Umbrella motion of selenoformaldehyde

Let x measure the pyramidal distortion at C in selenoformaldehyde (SMILES C=[Se]), as mass-weighted distance from planarity along a relaxed path, in units of 0.49 √u Å. In cm⁻¹, on the whole line,

H = −70.2 d²/dx² + V, V = 3111x² − 64x⁴ + 3x⁶.

V was fitted to CCSD(T)/def2-TZVPP energies for |x| ≤ 1.3 (rms error under 0.5 cm⁻¹); the rounded numbers define H. Bound the lowest even and odd levels, E₀ and E₁, and their difference δ. All claims are about this model, not about experiment.

Bounds, including derived ones and any figure marked "at most", are rounded outwards (lower ones down, upper ones up). Widths, ratios and the percentage come from the printed numbers.

V has a single minimum, at x = 0, with harmonic quantum 934.6. A tangent to V as a function of x² is an oscillator that lies under it:

V ≈ −0.23 + 2769.69x² + (0.002 + 3x²)(x² − 10.667)².

Dropping the last term gives E₀ ≥ 440.7, from −0.23 + √(70.2·2769.69). That falls short of the best upper bound below by 5.5% of the zero-point energy, 466.3. The tangent at x² = 10.67 gives E₁ ≥ 1320.6, from −2.28 + 3√(70.2·2769.88).

Bazley and Fox keep part of what was dropped: R² ≥ RPR for any projector P. For that take

V = −5850 + 3216x² + (26 + 3x²)(x² − 15)².

Its oscillator has states |n⟩ at −5850 + 475.145(2n + 1), and R = x² − 15 has ⟨n|R|n⟩ = 0.07387(2n + 1) − 15 and ⟨n + 2|R|n⟩ = 0.07387√((n + 1)(n + 2)). The rest of V is 26R² + 3(xR)². With P on the first N states of a given parity (in the last square, on x times those), only finitely many levels move. For N = 1, R|0⟩ = −14.93|0⟩ + 0.1045|2⟩ and xR|1⟩ = −4.017|0⟩ − 5.595|2⟩ + 0.09836|4⟩, so the even block is

[466.1, 26.9, −1.2; 26.9, −3380.1, −1.7; −1.2, −1.7, −1573.7],

with lowest eigenvalue at least −3381; the first unmoved even level is 326.9. The smaller of the two bounds E₀, and is still below the tangent bound. Upper ends in the table are Ritz values in the same N + 2 states.

N | E₀ | E₁ | δ | width/final δ | time
1 | [−3381, 467] | [−2434, 1397] | [−2901, 4778] | 8.3 | 7 ms
2 | [−1397, 467] | [−453, 1397] | [−920, 2794] | 4.0 | 8 ms
3 | [466.2548730, 466.2548803] | [1396.648224, 1396.648251] | [930.39334, 930.39338] | 4.3×10⁻⁸ | 9 ms
4 | [466.254880195, 466.254880201] | [1396.64825083, 1396.64825087] | [930.39337, 930.39338] | 1.1×10⁻⁸ | 10 ms

The two brackets separate at N = 3. At N = 2 the lower bound on E₀ is off by at most 1900 and the upper one by at most 0.75. The last row also gives E₂ in [2322.8610, 2322.8612] and E₃ in [3245.0010, 3245.0011]. So the fundamental of selenoformaldehyde is 0.9955 times the harmonic one, and the next spacing, in [926.21274, 926.21295], is provably smaller than δ.

With the same V and other masses, and R chosen afresh for each:

change | kinetic coefficient | N | E₀ | δ | lower end/930.39337
D for H throughout | 43 | 4 | [365.092, 365.093] | [728.88, 728.89] | 0.783
T for H throughout | 33.8 | 4 | [323.754, 323.755] | [646.48, 646.49] | 0.695

Gaps and ratios use the printed bounds unless stated. Intermediate decimals and uncertified values are each rounded from full precision. The final bounds are the row N = 4, and the worked block is the row N = 1.